Two qubits with XX coupling, and two modes with longitudinal and transverse coupling

With Pauli matrices X, Y, Z and untruncated oscillators a and b, in units of a's quantum,
H = Z₁ + Z₂ + 0.5X₁X₂ + a†a + 0.5b†b + (0.5Z₁ + 0.25Z₂)(a + a†) + 0.3(X₁ + X₂)(b + b†).
Bound the ground energy E from below, by sums of squares and by constraints on the ground state's moments.

Bounds are rounded outwards (lower ones down, upper ones up). Gaps and percentages come from the printed numbers, unless stated otherwise.

H is real and commutes with Z₁Z₂(−1)^(b†b). A Ritz state with up to 10 quanta gives E ≤ −2.64586265, which is S ≈ 0.584 below the uncoupled level at −2.062. Dropping the squares A†A with A = 0.5Z₁ + 0.25Z₂ + a and 0.5A†A with A = 0.6(X₁ + X₂) + b leaves −0.6725 + Z₁ + Z₂ + 0.14X₁X₂ − 0.25Z₁Z₂, so E ≥ −2.9274, a gap of 0.48 S.

Any other squares A†A may be dropped too, if what remains acts on the qubits alone. Letting A combine a, a†, b, b† and qubit operators of the same symmetry gives −2.6555, closing 97% of that gap. Further terms in A, the best pair first, with the runners-up in brackets:
iY₁b and iY₁b†: −2.6492, 99% closed (in their place, the pair with iY₁a would reach about −2.6492 and that with iY₁Z₂b −2.6504).
Z₁a and Z₁a†: −2.64613, 99.9% closed (in their place, the pair with Z₁Z₂a would reach about −2.64777 and that with Y₁Y₂a −2.64810).

Pruned and rounded, such a certificate is H = R + Σ Qᵢⱼvᵢ†vⱼ, with Q positive semidefinite and given by its lower triangle:
v = (1, Z₁, Z₂, iY₁X₂, Y₁Y₂, a, a†, Z₁a, iY₁b, iY₁b†),
Q = [0.497; 0.456, 0.674; 0.116, 0.232, 0.093; 0.467, 0.477, 0.144, 0.533; 0.372, 0.342, 0.1, 0.428, 0.356; −0.039, 0.461, 0.239, 0.044, −0.035, 0.994; 0.039, 0.039, 0.011, 0.044, 0.035, 0, 0.005; 0, 0, 0, 0, 0, 0, 0, 0.001; 0.124, 0.169, 0.041, 0.172, 0.104, 0.009, 0.03, 0, 0.462; 0.124, 0.131, 0.041, 0.128, 0.104, 0.03, 0.009, 0, 0, 0.038].
Expanding reproduces H's terms with oscillators, for example:
Z₁a: 0.461 + 0.039 = 0.5
Z₂a: 0.239 + 0.011 = 0.25
X₁b: 0.169 + 0.131 = 0.3
X₂b: 0.172 + 0.128 = 0.3
a†a: 0.994 + 0.005 + 0.001 = 1
b†b: 0.462 + 0.038 = 0.5
a: −0.039 + 0.039 = 0
iY₁b: 0.124 − 0.124 = 0
iY₂b: 0.104 − 0.104 = 0
iY₁X₂a: −0.044 + 0.044 = 0
What remains is R = −2.196 + 0.088(Z₁ − Z₂) − 0.454X₁X₂ − 0.456Y₁Y₂ − 0.464Z₁Z₂, whose lowest eigenvalue gives E ≥ −2.662. This short version closes 94% of the first gap.

Allowing every A that is linear in the oscillators is the same as minimizing ⟨H⟩ over moments of degree 2 with all ⟨A†A⟩ ≥ 0, and gives −2.6458715. An eigenstate also has ⟨[H, O]⟩ = 0, which that optimum violates. Of the most violated cases, these four gain most, with shares from unrounded bounds:
[H, X₁X₂a] = 0.25iX₁Y₂ + 0.5iY₁X₂ − X₁X₂a + 2i(X₁Y₂a + Y₁X₂a) + 0.5i(X₁Y₂a² + X₁Y₂a†a) + i(Y₁X₂a² + Y₁X₂a†a) has the mean 7.4e-4. Imposed alone, it closes under 1% of what is left.
[H, Y₁Y₂a] = −0.5iX₁Y₂ − 0.25iY₁X₂ − 2i(X₁Y₂a + Y₁X₂a) − Y₁Y₂a − i(X₁Y₂a² + X₁Y₂a†a) − 0.5i(Y₁X₂a² + Y₁X₂a†a) + 0.6i(Y₁Z₂ab + Y₁Z₂b†a + Z₁Y₂ab + Z₁Y₂b†a) has the mean −6.5e-4. Imposed alone, it closes under 1% of what is left.
[H, iY₁X₂a] = 0.5X₁X₂ − 0.25Y₁Y₂ − Z₁a + 2(X₁X₂a − Y₁Y₂a) − iY₁X₂a + X₁X₂a² + X₁X₂a†a − 0.5(Y₁Y₂a² + Y₁Y₂a†a) − 0.6(Z₁X₂ab + Z₁X₂b†a) has the mean −7.4e-4. Imposed alone, it closes under 1% of what is left.
[H, iX₁Y₂a] = 0.25X₁X₂ − 0.5Y₁Y₂ − Z₂a + 2(X₁X₂a − Y₁Y₂a) − iX₁Y₂a + 0.5(X₁X₂a² + X₁X₂a†a) − Y₁Y₂a² − Y₁Y₂a†a − 0.6(X₁Z₂ab + X₁Z₂b†a) has the mean −7.1e-4. Imposed alone, it closes under 1% of what is left.
A ground state has ⟨O†[H, O]⟩ ≥ 0 as well, since O cannot lower its energy. The cases that limit the fourth moments are
O = a²: ⟨Z₁a†²a + 0.5Z₂a†²a + 2a†²a²⟩ ≤ 0.
O = ab: ⟨0.3(X₁a†b†a + X₂a†b†a) + 0.5Z₁a†b†b + 0.25Z₂a†b†b + 1.5a†b†ab⟩ ≤ 0.
O = b²: ⟨0.6(X₁b†²b + X₂b†²b) + b†²b²⟩ ≤ 0.

In the table O runs over the products whose commutator fits the degree, and ⟨Oᵢ†[H, Oⱼ]⟩ is a positive matrix.
constraints | moments | lower bound | gap/S | time
degree 2: squares | 65 | −2.6458715 | 1.5e-5 | 10 ms
and [H, O] | 65 | −2.6458668 | 7.1e-6 | 10 ms
and O†[H, O] | 65 | −2.6458668 | 7.1e-6 | 30 ms
degree 4: squares alone | 291 | −2.6458715 | 1.5e-5 | 0.2 s
and O†[H, O] for O = a², ab, b² | 291 | −2.64586320 | 9.4e-7 | 0.2 s
and [H, O] | 291 | −2.64586290 | 4.3e-7 | 0.2 s
and O†[H, O] | 291 | −2.64586266* | 1.7e-8 | 0.4 s
*Proved, but the solver was too inaccurate to tell whether these constraints give more.
Squares of degree 4 alone gain nothing, as their quartic terms cannot cancel. The solver's residuals are bounded with the ground state's ‖aᵏψ‖ ≤ 0.75ᵏ and ‖bᵏψ‖ ≤ 1.2ᵏ, which follow from taking those powers for O. Maximizing ⟨H⟩ under the last row's constraints gives E ≤ −2.6458626 with no trial state.

With ⟨H⟩ held below the Ritz bound, the sixth row encloses these moments of the equal mixture of ground states:
moment | first row's optimum (uncertified) | proved
⟨Z₁⟩ | −0.978 | [−0.9784, −0.9783]
⟨Z₂⟩ | −0.974 | [−0.9743, −0.9742]
⟨X₁X₂⟩ | −0.136 | [−0.1364, −0.1363]
⟨Z₁a⟩ | −0.721 | [−0.7214, −0.7213]
⟨Z₂a⟩ | −0.718 | [−0.7177, −0.7176]
⟨X₁b⟩ | −0.069 | [−0.0688, −0.0687]
⟨X₂b⟩ | −0.085 | [−0.0854, −0.0853]
⟨a²⟩ | 0.540 | [0.5401, 0.5402]
⟨a†a⟩ | 0.537 | [0.5374, 0.5376]